Ground-state bootstrap of a soft mode with two components

On the whole of ℝ², with ħ = 1, H = ½(p_x² + p_y²) + V and
  V = (x² + y²) + (x² + y²)² − 3x²y² + 0.1(x² + y²)³ + 2(x³ − 3xy²) − xy.
Bound the ground energy E₀ on both sides.

Bounds, including derived ones, are rounded outwards (lower ones down, upper ones up). Widths, growth factors and percentages come from the printed numbers.

Expanded, V = 0.1x⁶ + 0.3x⁴y² + 0.3x²y⁴ + 0.1y⁶ + x⁴ − x²y² + y⁴ + 2x³ − 6xy² + x² − xy + y². The partial derivatives of V are
  V_x = 0.6x⁵ + 1.2x³y² + 0.6xy⁴ + 4x³ − 2xy² + 6x² − 6y² + 2x − y
  V_y = 0.6x⁴y + 1.2x²y³ + 0.6y⁵ − 2x²y + 4y³ − 12xy − x + 2y
Stationarity, ⟨[H, O]⟩ = 0, gives
  O = xp_x: ⟨p_x²⟩ = 0.6⟨x⁶⟩ + 1.2⟨x⁴y²⟩ + 0.6⟨x²y⁴⟩ + 4⟨x⁴⟩ − 2⟨x²y²⟩ + 6⟨x³⟩ − 6⟨xy²⟩ + 2⟨x²⟩ − ⟨xy⟩
  O = yp_y: ⟨p_y²⟩ = 0.6⟨x⁴y²⟩ + 1.2⟨x²y⁴⟩ + 0.6⟨y⁶⟩ − 2⟨x²y²⟩ + 4⟨y⁴⟩ − 12⟨xy²⟩ − ⟨xy⟩ + 2⟨y²⟩
  O = p_x: 0.6⟨x⁵⟩ + 1.2⟨x³y²⟩ + 0.6⟨xy⁴⟩ + 4⟨x³⟩ − 2⟨xy²⟩ + 6⟨x²⟩ − 6⟨y²⟩ + 2⟨x⟩ − ⟨y⟩ = 0
  O = p_y: 0.6⟨x⁴y⟩ + 1.2⟨x²y³⟩ + 0.6⟨y⁵⟩ − 2⟨x²y⟩ + 4⟨y³⟩ − 12⟨xy⟩ − ⟨x⟩ + 2⟨y⟩ = 0
So E₀ = ⟨ε⟩, with ε = 0.4x⁶ + 1.2x⁴y² + 1.2x²y⁴ + 0.4y⁶ + 3x⁴ − 3x²y² + 3y⁴ + 5x³ − 15xy² + 2x² − 2xy + 2y².

Every state has ⟨O†O⟩ ≥ 0, and the ground state also has ⟨O†[H, O]⟩ ≥ 0, as O cannot lower its energy. For O = ∂_x + W, with a polynomial W, these are ⟨P⟩ ≥ 0 and ⟨N⟩ ≥ 0, where
  P = xV_x + W² − W_x, N = ½V_xx − 2WV_x + 0.5|∇W|², and likewise in the other variables.

From below:
  O = ∂_x − 0.21 + 1.5x − 0.38y + 1.2x² + 0.13xy − 1.2y² + 0.2x³ + 0.05x²y + 0.05xy² + 0.11y³: P₁ = 0.64x⁶ + 0.02x⁵y + 1.2225x⁴y² + 0.049x³y³ + 0.6135x²y⁴ + 0.011xy⁵ + 0.0121y⁶ + 0.48x⁵ + 0.172x⁴y − 0.347x³y² + 0.157x²y³ − 0.0914xy⁴ − 0.264y⁵ + 6.04x⁴ + 0.31x³y − 4.7511x²y² − 0.02xy³ + 1.3564y⁴ + 9.516x³ − 0.543x²y − 9.7198xy² + 0.8658y³ + 3.146x² − 2.2946xy + 0.5984y² − 3.03x + 0.0296y − 1.4559
  O = ∂_y − 0.43 − 0.71x + 1.1y + 0.14x² − 1.6xy + 0.38y² + 0.04x³ + 0.07x²y + 0.35xy² + 0.28y³: P₂ = 0.0016x⁶ + 0.0056x⁵y + 0.6329x⁴y² + 0.0714x³y³ + 1.3617x²y⁴ + 0.196xy⁵ + 0.6784y⁶ + 0.0112x⁵ − 0.1084x⁴y − 0.0956x³y² − 0.9884x²y³ − 0.63xy⁴ + 0.2128y⁵ − 0.0372x⁴ − 0.4594x³y + 0.3234x²y² − 0.8436xy³ + 4.7604y⁴ − 0.2332x³ + 2.5198x²y − 16.3606xy² + 0.5952y³ + 0.3137x² − 1.886xy + 2.0432y² + 2.2106x − 1.706y − 0.9151
  ε − 0.5P₁ − 0.5P₂ = 0.0792x⁶ − 0.0128x⁵y + 0.2723x⁴y² − 0.0602x³y³ + 0.2124x²y⁴ − 0.1035xy⁵ + 0.05475y⁶ − 0.2456x⁵ − 0.0318x⁴y + 0.2213x³y² + 0.4157x²y³ + 0.3607xy⁴ + 0.0256y⁵ − 0.0014x⁴ + 0.0747x³y − 0.78615x²y² + 0.4318xy³ − 0.0584y⁴ + 0.3586x³ − 0.9884x²y − 1.9598xy² − 0.7305y³ + 0.27015x² + 0.0903xy + 0.6792y² + 0.4097x + 0.8382y + 1.1855
This is 0.86 plus a sum of squares, whose exact Gram matrix has size 10.
Hence E₀ ≥ 0.86.

From above:
  O = ∂_x + 4.6x + 0.6y + 0.2y² − 0.1xy² − 0.1y³: N₃ = 0.12x⁶y² + 0.12x⁵y³ + 0.24x⁴y⁴ + 0.24x³y⁵ + 0.12x²y⁶ + 0.12xy⁷ − 0.24x⁵y² − 0.48x³y⁴ − 0.24xy⁶ − 5.52x⁶ − 0.72x⁵y − 10.24x⁴y² − 0.64x³y³ − 5.92x²y⁴ − 1.12xy⁵ − 0.4x³y² + 1.2x²y³ − 0.4xy⁴ − 1.2y⁵ − 35.3x⁴ − 4.8x³y + 18.22x²y² + 2.66xy³ + 2.55y⁴ − 55.2x³ − 7.2x²y + 54.32xy² + 7.48y³ − 12.4x² + 6.68xy − 0.36y² + 6x + 0.24y + 11.76
  O = ∂_y − 0.2x + 4.3y − 0.2xy + 0.1x²y + 0.1xy²: N₄ = −0.12x⁶y² − 0.12x⁵y³ − 0.24x⁴y⁴ − 0.24x³y⁵ − 0.12x²y⁶ − 0.12xy⁷ + 0.24x⁵y² + 0.48x³y⁴ + 0.24xy⁶ + 0.24x⁵y − 4.76x⁴y² + 0.88x³y³ − 11.12x²y⁴ − 0.56xy⁵ − 5.16y⁶ + 1.6x³y² + 2.4x²y³ + 1.6xy⁴ + 0.305x⁴ − 0.58x³y + 14.04x²y² + 1.22xy³ − 32.895y⁴ − 0.02x³ − 5.24x²y + 103.96xy² − 0.02y³ − 0.95x² + 10.22xy − 11.2y² − 6.86x + 0.04y + 10.265
  −ε − 0.098N₃ − 0.098N₄ − 0.04V_x + 0.1V_y = 0.14096x⁶ + 0.04704x⁵y + 0.27x⁴y² − 0.02352x³y³ + 0.46992x²y⁴ + 0.16464xy⁵ + 0.10568y⁶ − 0.024x⁵ + 0.06x⁴y − 0.1656x³y² − 0.2328x²y³ − 0.1416xy⁴ + 0.1776y⁵ + 0.42951x⁴ + 0.52724x³y − 0.16148x²y² − 0.38024xy³ − 0.02619y⁴ + 0.25156x³ + 1.01912x²y − 0.43144xy² − 0.33108y³ − 0.9317x² − 0.8562xy − 0.62712y² − 0.09572x + 0.21256y − 2.15845
This is −3.6 plus a sum of squares, whose exact Gram matrix has size 10.
Hence E₀ ≤ 3.6.

Give weight 1 to x and y and weight 3 to each momentum. Both conditions, for all O up to a total weight, and stationarity, for products of two such O, form a semidefinite program in the moments. Its least and greatest ⟨H⟩ bound E₀, and its duals are checked exactly. The width between the bounds is relative to the zero-point energy, E₀ − min V ≈ 4.26.

constraints | free moments | lower | upper | width | seconds
⟨V⟩ with position moments only | 27 | −2.7329 | none | — | 0.02
weight 3, without ⟨O†[H, O]⟩ ≥ 0 | 24 | 0.99 | none | — | 0.03
weight 3 (12 operators) | 33 | 0.99 | 2.68 | 0.40 | 0.06
weight 4 (21 operators) | 60 | 1.491 | 1.79 | 0.070 | 0.2
weight 5 (33 operators) | 94 | 1.5199 | 1.64 | 0.028 | 0.8
weight 6 (51 operators) | 126 | 1.524238 | 1.5338 | 0.0022 | 3
weight 7 (75 operators) | 177 | 1.52427159 | 1.5242777 | 1.4×10⁻⁶ | 13
weight 8 (105 operators) | 240 | 1.52427218 | 1.52427223 | 1.2×10⁻⁸ | 48

Trial states give E₀ ≤ 1.82 (Hartree product) and E₀ ≤ 1.52427220 (44 oscillator states a variable). The bootstrap's upper bound passes the first at weight 4.

With constraints left out at weight 5, each bound's distance from the opposite end of the best interval, [1.52427218, 1.52427220], grows by the factor in brackets:

restriction | lower | upper
no O above weight 3 mixes variables | 1.42 (×24) | 2.04 (×4.5)
⟨O†[H, O]⟩ ≥ 0 only to weight 4, stationarity kept | 1.500 (×5.6) | 1.67 (×1.3)
⟨O†O⟩ only to weight 4 | 1.512 (×2.8) | 1.74 (×1.9)
no O of weight 5 acts on x | 1.504 (×4.6) | 1.77 (×2.1)
no O of weight 5 acts on y | 1.493 (×7.2) | 1.78 (×2.2)

The same constraints bound other means. The further columns are uncertified.

mean of | certified at weight 5 | a loose optimum at weight 3, without ⟨O†[H, O]⟩ ≥ 0 | Hartree product state
x | [0.17, 0.38] | 0.30 | 0.036
y | [0.22, 0.53] | 0.24 | 0.0083
x² | [0.33, 0.45] | 0.61 | 0.24
y² | [0.46, 0.73] | 0.88 | 0.24
xy | [0.17, 0.39] | 0.31 | 0.00030
x⁴ | [0.29, 0.42] | 0.54 | 0.16
p_x² | [1.25, 1.56] | 1.36 | 1.11

The variance of x is at least 0.185, so the dipole sum rule makes its polarizability at least 4 × 0.185² ≥ 0.136. A Gaussian with variances 0.22 and 0.22 gives E₀ ≤ 1.870, above the best upper bound by 8.1% of the zero-point energy. The harmonic approximation min V + ½Σω, with min V ≈ −2.733 and ω ≈ 4.15, 6.70, gives 2.692, which is provably too high.